Twelve quantum particles joined as an antiprism on a ring of six: bounds from springs

Twelve distinguishable particles of mass 1, except that number 12 has mass 4, move in the three-dimensional continuum at zero total momentum. They are bonded along 1–2, 1–3, 1–11, 1–12, 2–3, 2–4, 2–12, 3–4, 3–5, 4–5, 4–6, 5–6, 5–7, 6–7, 6–8, 7–8, 7–9, 8–9, 8–10, 9–10, 9–11, 10–11, 10–12, 11–12, and H = Σpᵢ²/2mᵢ + Σ_bonds v(r), with ħ = 1. Bound the ground-state energy E for v = −1/√r and v = r^(3/2).

Bounds are rounded outwards (lower ones down, upper ones up), and the constants in their formulas in the safe direction. Percentages come from the printed numbers.

If the kinetic energy is at least Σap², with each p conjugate to its bond, then E is at least the sum of the lowest levels e(a) of ap² + v. The naive split divides each particle's 1/2m equally among its bonds. Any springs kr²/2 on the bonds give a split that wastes nothing: if their ground state has ⟨r²⟩ = (3/2)D on a bond, then a = kD²/2 and p = Σₗ⟨rₗ·r⟩pₗ/⟨r²⟩ (optimized Hall–Post). In the tables D, a and e are rounded down in turn, and sums count each bond of a row. For k = 1 the normal modes' z = ω² solve (z − 4)²(z − 6)³(z² − 6z + 6)(2z⁴ − 26z³ + 114z² − 189z + 90) = 0, and are 0.786, 1.27, 2.40, 4, 4, 4.42, 4.73, 5.39, 6, 6, 6, so Σω = ΣD ≈ 21.51.
bonds | naive a | D | a
1–2, 10–11 | 1/8 + 1/8 = 1/4 | 0.915635 | 0.419193
1–3, 9–11 | 1/8 + 1/8 = 1/4 | 0.946574 | 0.448001
1–11 | 1/8 + 1/8 = 1/4 | 0.950918 | 0.452122
1–12, 11–12 | 1/8 + 1/32 = 5/32 | 0.703266 | 0.247291
2–3, 9–10 | 1/8 + 1/8 = 1/4 | 0.912942 | 0.416731
2–4, 8–10 | 1/8 + 1/8 = 1/4 | 0.946243 | 0.447687
2–12, 10–12 | 1/8 + 1/32 = 5/32 | 0.732006 | 0.267916
3–4, 8–9 | 1/8 + 1/8 = 1/4 | 0.915558 | 0.419123
3–5, 7–9 | 1/8 + 1/8 = 1/4 | 0.950094 | 0.451339
4–5, 7–8 | 1/8 + 1/8 = 1/4 | 0.915635 | 0.419193
4–6, 6–8 | 1/8 + 1/8 = 1/4 | 0.950672 | 0.451888
5–6, 6–7 | 1/8 + 1/8 = 1/4 | 0.915797 | 0.419342
5–7 | 1/8 + 1/8 = 1/4 | 0.950918 | 0.452122

For v = −1/√r, scaling gives e(a) ≥ −0.438042/a^(1/3). The best springs obey k ∝ 1/D^(5/4), solved by iteration (0.2 s) and rounded.
bond | naive e | e at k = 1 | tuned k | D | a | e
1–2 (×2) | −0.696 | −0.5853 | 0.65 | 1.0979 | 0.3917 | −0.5987
1–3 (×2) | −0.696 | −0.5725 | 0.58 | 1.2039 | 0.4203 | −0.5848
1–11 | −0.696 | −0.5708 | 0.63 | 1.1242 | 0.3981 | −0.5955
1–12 (×2) | −0.814 | −0.6979 | 1 | 0.7744 | 0.2998 | −0.6545
2–3 (×2) | −0.696 | −0.5865 | 0.6 | 1.1664 | 0.4081 | −0.5906
2–4 (×2) | −0.696 | −0.5727 | 0.56 | 1.2285 | 0.4225 | −0.5838
2–12 (×2) | −0.814 | −0.6795 | 0.93 | 0.8212 | 0.3135 | −0.6449
3–4 (×2) | −0.696 | −0.5854 | 0.57 | 1.2165 | 0.4217 | −0.5842
3–5 (×2) | −0.696 | −0.5711 | 0.54 | 1.2730 | 0.4375 | −0.5771
4–5 (×2) | −0.696 | −0.5853 | 0.56 | 1.2294 | 0.4231 | −0.5835
4–6 (×2) | −0.696 | −0.5709 | 0.53 | 1.2834 | 0.4364 | −0.5776
5–6 (×2) | −0.696 | −0.5853 | 0.56 | 1.2342 | 0.4265 | −0.5820
5–7 | −0.696 | −0.5708 | 0.53 | 1.2864 | 0.4385 | −0.5766
Summing over bonds gives E ≥ −17.176 (naive), −14.3264 (k = 1) and −14.2955 (tuned k). Parabolas α + 0.0952 kr²/2 that touch v lie above it, so envelope theory gives Σα + (3/2)Σω ≤ −19.608 + 25.422 × √0.0952, and E ≤ −11.764. A Gaussian with variances sD has ⟨H⟩ ≤ 6.3554/s − 20.033/s^(1/4), so E ≤ −13.877 at s = 1.37. Write it as exp(−ρ²/4s). Any function of this hyperradius ρ sees at most −0.77036∇² − 47.555/√ρ in 33 dimensions, the operator that reproduces those terms, so E ≤ −13.919.
Thus −14.2955 ≤ E ≤ −13.919. Relative to the best upper bound, the three splits fall short by 23%, 2.9% and 2.7%, and the envelope misses by 15%. Tuning the springs closes 8% of the gap left at k = 1.

For v = r^(3/2), scaling gives e(a) ≥ 2.70809 a^(3/7). The best springs obey k ∝ 1/D^(1/4), solved by iteration (0.2 s) and rounded.
bond | naive e | e at k = 1 | tuned k | D | a | e
1–2 (×2) | 1.494 | 1.86569 | 0.93 | 0.943712 | 0.414125 | 1.85599
1–3 (×2) | 1.494 | 1.91960 | 0.92 | 0.981895 | 0.443494 | 1.91130
1–11 | 1.494 | 1.92714 | 0.92 | 0.980020 | 0.441802 | 1.90817
1–12 (×2) | 1.222 | 1.48802 | 1 | 0.715031 | 0.255634 | 1.50933
2–3 (×2) | 1.494 | 1.86099 | 0.93 | 0.945895 | 0.416043 | 1.85967
2–4 (×2) | 1.494 | 1.91902 | 0.92 | 0.981809 | 0.443416 | 1.91115
2–12 (×2) | 1.222 | 1.53999 | 0.99 | 0.745016 | 0.274749 | 1.55670
3–4 (×2) | 1.494 | 1.86556 | 0.93 | 0.951202 | 0.420725 | 1.86861
3–5 (×2) | 1.494 | 1.92571 | 0.92 | 0.988200 | 0.449208 | 1.92181
4–5 (×2) | 1.494 | 1.86569 | 0.93 | 0.951241 | 0.420759 | 1.86867
4–6 (×2) | 1.494 | 1.92672 | 0.92 | 0.988731 | 0.449690 | 1.92270
5–6 (×2) | 1.494 | 1.86597 | 0.93 | 0.951500 | 0.420988 | 1.86911
5–7 | 1.494 | 1.92714 | 0.92 | 0.989127 | 0.450051 | 1.92336
Summing over bonds gives E ≥ 34.768 (naive), 43.94020 (k = 1) and 43.94161 (tuned k). Parabolas α + 1.56 kr²/2 that touch v lie above it, so envelope theory gives Σα + (3/2)Σω ≤ 6.520 + 31.186 × √1.56, and E ≤ 45.472. A Gaussian with variances sD has ⟨H⟩ ≤ 7.7965/s + 48.720 s^(3/4), so E ≤ 43.978 at s = 0.414. Functions of its hyperradius see at most −0.94504∇² + 3.5586 ρ^(3/2) in 33 dimensions, so E ≤ 43.974.
Thus 43.94161 ≤ E ≤ 43.974. Relative to the best upper bound, the three splits fall short by 21%, 0.077% and 0.074%, and the envelope misses by 3.4%. Tuning the springs closes 4% of the gap left at k = 1.